A two-dimensional donor with Rashba coupling, in an in-plane Zeeman field

In effective atomic units, H = ½p² + (σ_xp_y − σ_yp_x) − 2σ_x − 1/r, with Pauli matrices σ. Enclose E, the lowest level with even parity under x → −x combined with σ_x, in the 2D continuum.

Bounds are rounded outwards (lower ones down, upper ones up), and each ε up to which W ≥ 0 is proved is rounded down. Gaps and percentages come from the printed numbers.

Without the attraction, H₀ has the lowest band ½p² − √((p_y − 2)² + p_x²). At its minimum the spin lies along the field, and the energy is E₀ = −1²/2 − 2 = −2.5. Below, a label (m, spin) stands for its normalized projection on the mirror sector, so that m = 0 with ↑ has the spinor (|↑⟩ + |↓⟩)/√2.

Absorbing the coupling into a matrix gauge field costs at most (1 + 1)/2, so the diamagnetic inequality gives E ≥ −2 − 1 − 2 = −5. Giving 0.33p² to the attraction puts its lowest level in this sector, n = 1/2, at −2/0.66. Then the band of H₀ − 0.33p² starts at −1²/0.68 − 2 = −59/17. Together, E ≥ −6.501. From above, the trial function e^(−λr) with n, m, spin = 1/2, 0, ↑ has ⟨H⟩ = 0.5λ² − 2λ − 2, and λ = 2 gives E ≤ −4.

To prove E ≥ ε, show that H − ε has no negative eigenvalue. For a share t of the kinetic energy, write H − ε = [t(p² + λ²)/2 − 1/r] + W. The bracket is diagonal in the Sturmians, which are Coulomb functions with the common exponent λ and ⟨1/r⟩ = 1. Its entries are tλn − 1, with n = radial nodes + |m| + ½, so only the first few are negative. If W ≥ 0, then W ≥ WP(PWP)⁻¹PW for any projector P (Aronszajn), and with P on a few Sturmians that leaves a finite matrix. For one function φ, with w = ⟨s, Wφ⟩ on each Sturmian s, the determinant changes sign, so that one negative eigenvalue is lifted, if ⟨φ, Wφ⟩ + Σw²/(tλn − 1) < 0. Sturmians left out of a table have w = 0.

Take t = 0.58, λ = 2.5 and ε = −5.04. Then the band of H₀ − 0.29p² starts at −1²/0.84 − 2 = −67/21. That is at least ε + tλ²/2 = −3.2275, so W ≥ 0. For the single Sturmian φ with n, m, spin = 1/2, 0, ↑,
  Wφ = [0.525/r + 1.915 + (σ_xp_y − σ_yp_x) − 2σ_x]φ.
The table has each operator's element between s and φ at λ = 1. By scaling, w is their sum with the weights 1.915/2.5 = 0.766, 1 and −2/2.5 = −0.8, plus 0.525 for s = φ.
s (n, m, spin) | overlap | σ_xp_y − σ_yp_x | σ_x | w | tλn − 1 | w²/(tλn − 1)
1/2, 0, ↑ | 1/2 | 0 | 1/2 | 0.5080 | −0.275 | −0.9384
3/2, 0, ↑ | −1/2 | 0 | −1/2 | 0.01700 | 1.175 | 2.5e-4
3/2, 1, ↓ | 0 | √2/2 | 0 | 0.7071 | 1.175 | 0.4255
The last column and ⟨φ, Wφ⟩ = 0.5080 add up to −0.0047 < 0. That lifts the bracket's only negative entry, so E ≥ −5.04.

A mixture φ = Σ c·s does better, at t = 0.41, λ = 3 and ε = −4.74. Then the band of H₀ − 0.205p² starts at −1²/1.18 − 2 = −168/59. That covers ε + tλ²/2 = −2.895. With ⟨X⟩ for ⟨s, Xφ⟩ at λ = 3,
  w = ⟨s, Wφ⟩ = 1.77·n·c + 0.24⟨1⟩ + ⟨σ_xp_y − σ_yp_x⟩ − 2⟨σ_x⟩.
s (n, m, spin) | c | ⟨1⟩ | ⟨σ_xp_y − σ_yp_x⟩ | ⟨σ_x⟩ | w | tλn − 1 | w²/(tλn − 1)
1/2, 0, ↑ | 20 | 3.6667 | −2.8284 | 3.6667 | 8.4182 | −0.385 | −184.07
3/2, 0, ↑ | −2 | −4.3333 | 0 | −4.3333 | 2.3166 | 0.845 | 6.3510
3/2, 1, ↑ | −1 | −0.50000 | 0 | −2.0000 | 1.2250 | 0.845 | 1.7759
3/2, 1, ↓ | −4 | −2.00000 | 14.1421 | −0.500000 | 4.0421 | 0.845 | 19.336
5/2, 0, ↑ | 0 | 0.66667 | 2.8284 | 0.66667 | 1.6551 | 2.075 | 1.32
5/2, 1, ↑ | 0 | 0.28868 | 0 | 1.1547 | −2.2401 | 2.075 | 2.4183
5/2, 1, ↓ | 0 | 1.1547 | −2.4495 | 0.28868 | −2.7497 | 2.075 | 3.6438
5/2, 2, ↓ | 0 | 0 | −1.7321 | 0 | −1.7321 | 2.075 | 1.45
Here Σ cw = 146.3 and the last column sums to −147.8. Their total is negative, so E ≥ −4.74.

Now P takes all Sturmians with n ≤ N. The upper bound is Rayleigh–Ritz's in the same shells, with its own λ, and both are checked in interval arithmetic.
N | functions | λ | t | lower | upper | gap/binding | seconds, given λ
1/2 | 1 | 2.5 | 0.58 | −5.04 | −4.00 | 0.47 | 0.009
3/2 | 4 | 2.7 | 0.48 | −4.718 | −4.655 | 0.029 | 0.009
5/2 | 9 | 2.7 | 0.477 | −4.6974 | −4.6930 | 0.0020 | 0.01
9/2 | 25 | 2.7 | 0.477 | −4.6960440 | −4.696028 | 7.3e-6 | 0.01
13/2 | 49 | 2.7 | 0.47 | −4.696039747 | −4.696039685 | 2.8e-8 | 0.01
The binding energy obeys 2.196039685 ≤ E₀ − E ≤ 2.196039747, and relative gaps use its lower end. The earlier lower bounds fall short of the best upper one by 14% (diamagnetic inequality), 82% (shared kinetic energy), 16% (one-function projection) and 2.0% (mixture).

Perturbation theory from −2 adds −2 at first order, and −1 (|m| = 1) at second order. Its total, −5.000, is below the best lower bound by 14% of the binding energy.

At N = 5/2 and λ = 2.7, a small t leaves more Sturmians with tλn < 1, and a large t makes W ≥ 0 fail sooner:
t | 1/(tλ) | W ≥ 0 is proved up to ε = | lower
0.05 | 7.41 | −2.709 | none found
0.1 | 3.70 | −2.921 | none found
0.3 | 1.23 | −3.808 | −4.7025
0.477 | 0.776 | −4.695 | −4.6974
0.73 | 0.507 | −6.513 | −6.52

The best Ritz function's moments (uncertified), with the first trial's in brackets, are ⟨1/r⟩ ≈ 4.22 (4.00), ⟨r⟩ ≈ 0.465 (0.500), ⟨σ_xp_y − σ_yp_x⟩ ≈ −1.36 (0) and ⟨σ_x⟩ ≈ 0.954 (1.00). The weights of abs(m) = 0, 1 and 2 are 0.8499, 0.1469 and 0.0031, with the rest at higher abs(m).

Varying the Zeeman field:
Zeeman field | E₀ | binding at least | at most
0 | −0.5 | 2.3828 | 2.3829
1 | −1.5 | 2.2572 | 2.2573
2 | −2.5 | 2.1960 | 2.1961
4 | −4.5 | 2.1345 | 2.1347
8 | −8.5 | 2.0840 | 2.0842

The sector's lowest level of H + gσ_x is concave in g, and its slope is the mean ⟨σ_x⟩. So the chords between lower bounds at ±g and E ≤ −4.696039685 enclose that mean.
g | lower at g | lower at −g | mean ≥ | ≤
0.6 | −4.128391016 | −5.272106499 | 0.946 | 0.961
0.06 | −4.638830758 | −4.753330898 | 0.9534 | 0.9549
0.006 | −4.690315088 | −4.701765228 | 0.95409 | 0.95426